Is there a gap in a qubit chain with the move 101 ↔ 110?

Each site of an infinite chain has the states |0⟩, |1⟩, and H = Σhᵢ, where hᵢ acts on 3 consecutive sites as P₁ + 2P₂, with orthogonal projectors on
P₁: 2|101⟩ − 3|110⟩
P₂: |010⟩
Bound Δ, the infimum of the positive spectrum over all finite defects and domain walls between zero-energy states.

All bounds are rounded outwards (lower ones down, upper ones up). The percentage width comes from the printed bounds, as does the percentage after “at least”, which is rounded down.

The moves conserve the count N(1). Up to period 3, the repeating patterns on which no term acts are 0 and 1.

Upper bounds. H maps a finite defect in such patterns only to other shapes and positions of it, and any positive level among these is at least Δ (z is the Bloch phase per step, tried at ±1). A search of hundreds of defects for low levels gave these examples:
- …000 1 000… cannot move. On it H = 2.
- …000 11 000… and …000 101 000… form a closed class, which stays in place. On it 13H = [[9,−6], [−6,56]]. Here the lowest level is (65 − √2353)/26 ≤ 0.6344.
- …111 0 111… only hops, in steps of 1. On it 13H = 13 − 6z − 6z⁻¹. At z = 1 this is 1/13.

On 4 sites, h₁+h₂ splits the strings on which it acts into connected classes:
0010 (and 1 more with this spectrum): 2
0101 0110 (and 1 more with this spectrum): [[30,−6], [−6,9]]/13, characteristic polynomial 13x² − 39x + 18, eigenvalues (39 − 3√65)/26, (39 + 3√65)/26
1011 1101 1110: [[4,−6,0], [−6,13,−6], [0,−6,9]]/13, eigenvalues 0, 7/13, 19/13

On 5 sites, h₁+h₂+h₃ has these classes:
00010 (and 4 more with this spectrum): 2
00101 00110 (and 1 more with this spectrum): [[30,−6], [−6,9]]/13, characteristic polynomial 13x² − 39x + 18, eigenvalues (39 − 3√65)/26, (39 + 3√65)/26
01010 01100: [[56,−6], [−6,9]]/13, characteristic polynomial 13x² − 65x + 36, eigenvalues (65 − √2353)/26, (65 + √2353)/26
01011 01101 01110: [[30,−6,0], [−6,13,−6], [0,−6,9]]/13, characteristic polynomial 169x³ − 676x² + 705x − 162, eigenvalues 0.320, 1.21, 2.47
10101 10110 11001 11010 11100: [[34,−6,−6,0,0], [−6,13,0,−6,0], [−6,0,9,0,0], [0,−6,0,39,−6], [0,0,0,−6,9]]/13, eigenvalues 0.532, 0.597, 0.865, 2.80, …
10111 11011 11101 11110: [[4,−6,0,0], [−6,13,−6,0], [0,−6,13,−6], [0,0,−6,9]]/13, characteristic polynomial x(x − 1)(169x² − 338x + 97), eigenvalues 0, (13 − 6√2)/13, 1, (13 + 6√2)/13

A short certificate, checked exactly, is M = 0.477{h₁,h₂} + 0.523{h₂,h₃} + {h₁,h₃} + ΣᵢΣ_P aᵢ(P) g(P) Pᵢ ≥ 0, where h = Σg(P) P:
projector | g | a₁, a₂, a₃ | g − Σa
P₁ | 1 | 0.26, 0.391, 0.319 | 0.03
P₂ | 2 | 0.673, 0.579, 0.718 | 0.03
The anticommutators have total weight 1 at each distance up to 2, as in H², and farther terms commute and have products ≥ 0. So the translates of M add up to at most H² − 0.03H, and Δ ≥ 0.03.

Lower bounds. Let εₘ be the least nonzero level of m consecutive terms with open ends. Terms more than 2 apart commute, so their products are ≥ 0, and ‖h‖ ≤ 2. Squaring the block and adding its translates, as Knabe did, then gives Δ ≥ (mεₘ − 2² × 2)/(m − 2), which no length below makes positive. More flexibly, a semidefinite program makes Σᵢⱼhᵢhⱼ/(m − |i − j|) − γΣhᵢ/m + Y⊗1 − 1⊗Y ≥ 0 on the block, where Y acts on the excited states of m − 1 terms, within each class of strings that they connect. Over all translates Y cancels and only distant products are missing, so H² ≥ γH and Δ ≥ γ.
m | largest matrix | εₘ ≥ | in the class of | unknowns in Y | γ | seconds
3 | 5 | 0.3202 | 01011 | 11 | 0.0769230 | 0.06
4 | 9 | 0.2260 | 010111 | – | not run | 0.02
5 | 14 | 0.1792 | 0101111 | – | not run | 0.03
6 | 28 | 0.1521 | 01011111 | – | not run | 0.06
7 | 48 | 0.1349 | 010111111 | – | not run | 0.1
8 | 90 | 0.1231 | 0101111111 | – | not run | 0.2
9 | 165 | 0.1147 | 01011111111 | – | not run | 0.3

What mattered at m = 3. Each version of that inequality is limited by a worst block state (uncertified), whose products at distance 0, 1, … add up to about the best γ, in units of its energy. With Y = 0 it has 18, 59, 23% of its energy on successive terms, whereas Y forces equal shares.
version | % of its energy in the leading parts of h | products by distance | γ
Y = 0 | P₁: 82, P₂: 18 | 1.184, −1.281, ≈0 | none
full | P₁: 100 | 1.0000, −0.9231, ≈0 | 0.0769230

So 0.0769230 ≤ Δ ≤ 1/13, a width of under 0.001% of the upper bound. The level ε₉ exceeds Δ by at least 49%.